An off-centre donor in a flat parabolic dot

The confinement has ω_x = 0.5 and ω_y = 0.5. In effective atomic units and without spin, H = ½p² + 0.125(x − 1)² + 0.125y² − 1/r. Enclose E, the lowest level with odd parity under y → −y, in the 2D continuum.

Bounds, including intermediate ones, are rounded outwards (lower ones down, upper ones up). Gaps and percentages come from the printed numbers.

Expanded, H = H₀ − 1/r with H₀ = ½p² + 0.125r² − 0.25x + 0.125. Its normal modes have Ω = 0.5 along x; Ω = 0.5 along y, with one quantum of 0.5 for the odd parity. So its spectrum in the sector starts at E₀ = 1.

Dropping the harmonic terms leaves the Coulomb level n = 3/2, so E ≥ −2/9. Giving 0.27p² to the attraction puts its level n = 3/2 at −(2/9)/0.54. Then H₀ − 0.27p² starts at 1·√0.46 ≥ 0.6782. Together, E ≥ 0.2666. From above, the trial function r e^(−λr) with n, abs(m) = 3/2, 1 has ⟨H⟩ = 0.5λ² − (2/3)λ + 0.125 + 0.625/λ², and λ = 1.3 gives E ≤ 0.4732.

To prove E ≥ ε, show that H − ε has no negative eigenvalue. For a share t of the kinetic energy, write H − ε = [t(p² + λ²)/2 − 1/r] + W. The bracket is diagonal in the Sturmians, which are Coulomb functions with the common exponent λ and ⟨1/r⟩ = 1. Its entries are tλn − 1, with n = radial nodes + |m| + ½, so only the first few are negative. If W ≥ 0, then W ≥ WP(PWP)⁻¹PW for any projector P (Aronszajn), and with P on a few Sturmians that leaves a finite matrix. For one function φ, with w = ⟨s, Wφ⟩ on each Sturmian s, the determinant changes sign, so that one negative eigenvalue is lifted, if ⟨φ, Wφ⟩ + Σw²/(tλn − 1) < 0. Sturmians left out of a table have w = 0.

Take t = 0.388, λ = 1.5 and ε = 0.344. Then H₀ − 0.194p² starts at 1·√0.612 ≥ 0.78230. That is at least ε + tλ²/2 = 0.7805, so W ≥ 0. For the single Sturmian φ with n, abs(m) = 3/2, 1,
  Wφ = [1.377/r − 1.344 + 0.125r² − 0.25x]φ.
The table has each operator's element between s and φ at λ = 1. By scaling, w is their sum with the weights −1.344/1.5 = −0.896, 0.125/1.5³ ≈ 0.037037 and −0.25/1.5² ≈ −0.11111, plus 1.377 for s = φ.
s (n, abs(m)) | overlap | r² | x | w | tλn − 1 | w²/(tλn − 1)
3/2, 1 | 3/2 | 15/2 | 0 | 0.3108 | −0.127 | −0.7606
5/2, 1 | −√3/2 | −15√3/2 | 0 | 0.2948 | 0.455 | 0.1910
5/2, 2 | 0 | 0 | 5√3/4 | −0.2406 | 0.455 | 0.1272
7/2, 1 | 0 | 15√6/4 | 0 | 0.3402 | 1.037 | 0.1116
7/2, 2 | 0 | 0 | −√15/4 | 0.1076 | 1.037 | 0.01116
9/2, 1 | 0 | −3√10/4 | 0 | −0.08784 | 1.619 | 0.004766
The last column and ⟨φ, Wφ⟩ = 0.3108 add up to −0.0041 < 0. That lifts the bracket's only negative entry, so E ≥ 0.344.

A mixture φ = Σ c·s does better, at t = 0.38, λ = 1.5 and ε = 0.351. Then H₀ − 0.19p² starts at 1·√0.62 ≥ 0.78740. That covers ε + tλ²/2 = 0.7785. With ⟨X⟩ for ⟨s, Xφ⟩ at λ = 1.5,
  w = ⟨s, Wφ⟩ = 0.93·n·c − 1.351⟨1⟩ + 0.125⟨r²⟩ − 0.25⟨x⟩.
s (n, abs(m)) | c | ⟨1⟩ | ⟨r²⟩ | ⟨x⟩ | w | tλn − 1 | w²/(tλn − 1)
3/2, 1 | 15 | 16.155 | 38.310 | 1.9245 | 3.407 | −0.145 | −80.05
5/2, 1 | −2 | −11.051 | −65.815 | −3.3333 | 2.886 | 0.425 | 19.60
5/2, 2 | 2 | 3.3333 | 15.556 | 16.589 | −2.056 | 0.425 | 9.946
7/2, 1 | −1 | −0.4477 | 38.00 | 2.357 | 1.511 | 0.995 | 2.295
7/2, 2 | 0 | −1.491 | −20.87 | −7.238 | 1.215 | 0.995 | 1.484
7/2, 3 | 0 | 0 | 0 | 4.260 | −1.065 | 0.995 | 1.140
9/2, 1 | 0 | 1.291 | 6.845 | −0.6086 | −0.7364 | 1.565 | 0.35
9/2, 2 | 0 | 0 | 12.05 | −2.234 | 2.065 | 1.565 | 2.725
9/2, 3 | 0 | 0 | 0 | −1.610 | 0.4025 | 1.565 | 0.10
11/2, 1 | 0 | 0 | −15.00 | 0 | −1.875 | 2.135 | 1.647
11/2, 2 | 0 | 0 | −2.6294 | 1.3944 | −0.6773 | 2.135 | 0.21
13/2, 1 | 0 | 0 | 4.157 | 0 | 0.5196 | 2.705 | 0.10
Here Σ cw = 39.71 and the last column sums to −40.45. Their total is negative, so E ≥ 0.351.

Now P takes all Sturmians with n ≤ N. The upper bound is Rayleigh–Ritz's in the same shells, with its own λ, and both are checked in interval arithmetic.
N | functions | λ | t | lower | upper | gap/binding | seconds, given λ
3/2 | 1 | 1.5 | 0.388 | 0.344 | 0.48 | 0.21 | 0.02
5/2 | 3 | 2 | 0.255 | 0.3516 | 0.388 | 0.057 | 0.02
7/2 | 6 | 2.4 | 0.1893 | 0.3549 | 0.3650 | 0.016 | 0.02
11/2 | 15 | 2.4 | 0.1887 | 0.35696 | 0.35754 | 9.0e-4 | 0.04
15/2 | 28 | 2.4 | 0.1887 | 0.357119 | 0.357167 | 7.5e-5 | 0.04
21/2 | 55 | 3 | 0.1281 | 0.3571419 | 0.35714348 | 2.5e-6 | 0.07
29/2 | 105 | 3 | 0.12 | 0.3571432693 | 0.3571432730 | 5.8e-9 | 0.04
The binding energy obeys 0.6428567270 ≤ E₀ − E ≤ 0.6428567307, and relative gaps use its lower end. The earlier lower bounds fall short of the best upper one by 90% (free atom), 14% (shared kinetic energy), 2.0% (one-function projection) and 0.96% (mixture). For a host like ZnO (mass 0.27, permittivity 8) the energy unit is 115 meV, so this level lies about 73.9 meV below E₀.

Perturbation theory from −2/9 adds 49/32 at first order, and −14.13 (|m| = 1) and −1.088 (|m| = 2) at second order. Its total, −13.9, is below the best lower bound by 2220% of the binding energy.

Keeping only the lowest angular momenta, at N = 15/2 and the same λ, with t searched afresh:
max abs(m) | its weight in ψ at N = 29/2 (uncertified) | lower | upper
1 | 0.91156 | 0.340 | 0.421
2 | 0.08430 | 0.35688 | 0.3620
3 | 0.00400 | 0.357115 | 0.35740
4 | 1.3e-4 | 0.357117 | 0.357175
5 | 3.4e-6 | 0.357119 | 0.357167

The best Ritz function's moments (uncertified), with the first trial's in brackets, are ⟨1/r⟩ ≈ 0.746 (0.867), ⟨x²⟩ ≈ 1.05 (0.740), ⟨y²⟩ ≈ 2.16 (2.22) and ⟨x⟩ ≈ 0.524 (0).

Other levels, bounded the same way:
sector | level | lower | upper | level − E ≥ | ≤
even in y | 1 | −1.83442 | −1.83434 | −2.19157 | −2.19148

The sector's lowest level of H + gx is concave in g, and its slope is the mean ⟨x⟩. So the chords between lower bounds at ±g and E ≤ 0.3571432730 enclose that mean.
g | lower at g | lower at −g | mean ≥ | ≤
0.07 | 0.3881138393 | 0.3142818808 | 0.44 | 0.62
0.007 | 0.3607523044 | 0.3534157418 | 0.515 | 0.533
0.0008 | 0.3575617012 | 0.3567232899 | 0.5230 | 0.5250